Torsional levels of hydrazine

Let φ be the (lone pair)–N–N–(lone pair) dihedral angle of hydrazine (SMILES NN). In cm⁻¹, on 2π-periodic functions,

H = −(d/dφ)F(d/dφ) + V, F = 18.7 + 0.6 cos φ,
V = 899 + 787 cos φ + 881 cos 2φ + 260 cos 3φ − 17 cos 4φ.

V was fitted to CCSD(T)/def2-TZVPP energies along a relaxed scan (rms error 6 cm⁻¹), and F to the inverse reduced moment of inertia; the rounded numbers define H. Let E₀ < E₁ < … be the levels whose states are even in φ. Bound the ground level E₀ and the spacings above it, and find what they prove about the shape of hydrazine. All claims are about this model, not about experiment.

Bounds, including derived ones, the tabulated min U and any figure marked "at least", are rounded outwards (lower ones down, upper ones up). Percentages come from the printed numbers.

Between 0° and 180°, V peaks at 0° (2810.0) and 180° (716.0). The well at 90° has V = 0.99 and V″ = 3784.5, so its harmonic quantum is √(2·18.699·3784.5) = 376.21 and its harmonic ground level 189.10.

For any S(φ), Barta's inequality with exp S gives E₀ ≥ min U, where U = V − (FS′)′ − FS′². A cosine series S makes U a polynomial in cos φ, whose minimum is checked by Sturm's theorem.

S = −0.19 cos φ − 2.227 cos 2φ gives U ≈ 712.9 + 760.3 cos φ + 714.6 cos 2φ + 274.8 cos 3φ + 168.7 cos 4φ + 3.0 cos 5φ, with the minima 164.1 at 84° and 164.3 at 119°.

S = −0.886 cos φ − 2.35 cos 2φ − 0.193 cos 3φ gives a U with the minima 171.79 at 79° and 171.78 at 106°.

S = −1.0202 cos φ − 2.8537 cos 2φ − 0.2342 cos 3φ − 0.11564 cos 4φ gives a U with the minima 177.93 at 74°, 177.93 at 96° and 177.94 at 121°.

cosines in S | best min U found | distance to the upper bound 178.973836, relative to the zero-point energy 178 | time
1 | 0.9 | 100% | 70 ms
2 | 164.0 | 8.4% | 100 ms
3 | 171.7 | 4.1% | 100 ms
4 | 177.9 | 0.60% | 200 ms
6 | 178.79 | 0.10% | 300 ms
8 | 178.926 | 0.027% | 500 ms
12 | 178.9654 | 0.0047% | 0.97 s

Excited levels need another argument. Keep cos mφ for m ≤ M. Within the omitted waves H ≥ 18.1m², and only the first 4 of them couple back, so a finite matrix bounds every level from below. That floor passes E₁ only from m ≈ √(500.2/18.1) = 5.3. The upper ends are Ritz values, and the results after this table use M = 20.

M | E₀ | E₁ | time
4 | [46, 199] | [229, 582] | 6 ms
8 | [178.91, 179.08] | [497.7, 502.6] | 8 ms
12 | [178.97379, 178.97405] | [500.2364, 500.2442] | 10 ms
16 | [178.973835, 178.973837] | [500.238786, 500.238788] | 10 ms
20 | [178.973835, 178.973836] | [500.238786, 500.238787] | 20 ms

In this table Barta's bound with 4 cosines is passed at M = 8. The lowest harmonic level, 189.10, is too high by at least 10.

With E₁ in [500.238786, 500.238787], the spacing E₁ − E₀ is 321.26 to 321.27. The same truncation works in the other sector, where the bounds are subtracted before rounding. Among sin mφ, the lowest level is 0.0024426 to 0.0024427 above E₀. E₀ is about 537.0 below the lowest peak, at 180°.

Gaps and ratios use the printed bounds unless stated. Intermediate decimals and uncertified values are each rounded from full precision.